Classical spins with off-diagonal and pseudo-dipolar terms on the pyrochlore lattice, with J₁, Γ₁ and P₂

The infinite pyrochlore lattice has sites (0,0,0), (1,1,0), (1,0,1), (0,1,1), repeated with periods (2,2,0), (2,0,2) and (0,2,2), with metric R² = x² + y² + z². Each site has a classical unit vector S in three dimensions, and each pair of class 1 has the energy J₁ S·S′ − Γ₁ n_αn_β(S_αS′_β + S_βS′_α) and each pair of class 2 has the energy P₂(n·S)(n·S′). For the separation (x, y, z) from S to S′, n is the shortest integer vector along it, and α, β are the axes on which n is not zero.

class | R² | example | pairs per site
1 | 2 | (0,0,0) to (1,1,0) | 3
2 | 6 | (0,0,0) to (2,−1,1) | 6

Bound the ground-state energy per site, E₀, for (J₁, Γ₁, P₂) = (−6, 1, −1), (1, 6, −1), (−5, 2, 2) and (1, 1, 1).

Decimal bounds are rounded outwards (lower ones down, upper ones up). Gaps come from the printed bounds.

The Luttinger–Tisza method relaxes |S| = 1 on every site to ⟨|S|²⟩ = 1 on average. The energy is then a quadratic form in Fourier modes, so E₀ ≥ min λ(k), where λ is the lowest eigenvalue of Λ = ½ Σ M e^(ik·r), summed over the separations r from one sublattice to another, with M the matrix of a bond S·MS′. Here k·r = ux + vy + wz, and the sublattices are those of (0,0,0), (0,1,1), (1,0,1) and (1,1,0). The entries of Λ are too long to list.

Symmetric points of the zone, with some exact eigenvalues, are:
k₁ = (0°, 0°, 0°): −J₁ − Γ₁ − 10P₂ (×3), 2P₂ − J₁ − Γ₁ (×2), 2Γ₁ + 8P₂ − J₁, and six more
k₂ = (90°, 0°, 0°): J₁ − 8P₂ (×2), J₁ + Γ₁ − 4P₂ (×2), J₁ − Γ₁ (×2), Γ₁ − J₁ (×2), 4P₂ − J₁ − Γ₁ (×2), 8P₂ − J₁ (×2)
k₃ = (90°, 45°, 0°)
k₄ = (45°, 45°, 45°): −J₁ − Γ₁ − 8P₂, 0 (×3), and eight more

For (−6, 1, −1), the largest singular value of M is 7 in class 1 and 6 in class 2, so term by term E₀ ≥ −3·7 − 6·6 = −57.
In floating point, λ = −30.0465, −7, −9.8219, −18.2197 at the symmetric points. The least found is −30.0465, at k₁. A grid of N steps along each reciprocal period misses at most B(2π/N)²/8, where B sums bounds on Λ's second derivatives in those phases. With B = 189/4, the grids N = 8, 64, 8192 (refined only where needed, in interval arithmetic) each have the least λ = −30.04646, and so prove E₀ ≥ −33.7, −30.104, −30.0465, in 2 s.
Noncoplanar spins with periods (2,2,0), (2,0,2), (0,2,2), pointing along [−1999,46,46] at (0,0,0); [−1999,46,−46] at (1,1,0); [−1999,−46,46] at (1,0,1); [−1999,−46,−46] at (0,1,1), have energies per site, coupling by coupling, of (−17.97461, 0.09301, −12.16485) and E ≤ −30.0464. So −30.0465 ≤ E₀ ≤ −30.0464. Relative to the size of the upper bound, the gaps were 90% (terms) and 0.00033% (Luttinger–Tisza, all from the grid and rounding).

For (1, 6, −1), the largest singular value of M is 7 in class 1 and 6 in class 2, so term by term E₀ ≥ −3·7 − 6·6 = −57.
Here λ = −10.4891, −11, −8.7750, −10.5532 at the symmetric points. The least found is −97/8, at k = (68°, 0°, 0°). With B = 189/4, the grids N = 8, 64, 8192 have the least λ = −12.1245, −12.1245, −12.1250, and so prove E₀ ≥ −15.8, −12.182, −12.1251, in 20 s. The eigenvector there is linearly polarized.
Coplanar spins with periods (2,0,2), (2,0,−2), (0,4,0), pointing along [−1,0,1] at (0,0,0), (3,2,1); [−1,0,−1] at (1,1,0), (2,3,1); [1,0,−1] at (1,0,1), (2,2,0); [1,0,1] at (0,1,1), (3,3,0), have energies (−1, −6, −4) and E = −11. So −12.1251 ≤ E₀ ≤ −11. The gaps were 418% (terms) and 10% (Luttinger–Tisza).

For (−5, 2, 2), the largest singular value of M is 7 in class 1 and 12 in class 2, so term by term E₀ ≥ −3·7 − 6·12 = −93.
Here λ = −17, −21, −24.7726, −29.1852 at the symmetric points. The least found is −29.1858, at k = (48.4°, 48.4°, 38.2°). With B = 357/4, the grids N = 8, 64, 128 have the least λ = −29.1852, −29.1858, −29.1858, and so prove E₀ ≥ −36.1, −29.30, −29.213, in 20 s. The eigenvector there would need |S|² in about the ratio 0.02 : 1.00 : 1.00 : 1 on the sublattices.
Noncoplanar spins, optimized in the 32-site cell with periods (4,4,0), (4,0,4), (0,4,4) (directions not listed), have energies (−9.24799, 2.28661, −21.50466) and E ≤ −28.4660. So −29.213 ≤ E₀ ≤ −28.4660. The gaps were 227% (terms) and 2.6% (Luttinger–Tisza).

For (1, 1, 1), the largest singular value of M is 2 in class 1 and 6 in class 2, so term by term E₀ ≥ −3·2 − 6·6 = −42.
Here λ = −12, −7, −9.4505, −10 at the symmetric points. The least found is −12, at k₁. With B = 87/2, the grids N = 8, 64, 8192 each have the least λ = −12, and so prove E₀ ≥ −15.4, −12.053, −12.0001, in 4 s.
Coplanar spins with periods (2,2,0), (2,0,2), (0,2,2), pointing along [1,0,−1] at (0,0,0); [1,0,1] at (1,1,0); [−1,0,1] at (1,0,1); [−1,0,−1] at (0,1,1), have energies (−1, −1, −10) and E = −12. So −12.0001 ≤ E₀ ≤ −12. The gaps were 250% (terms) and 0.00083% (Luttinger–Tisza, all from the grid and rounding).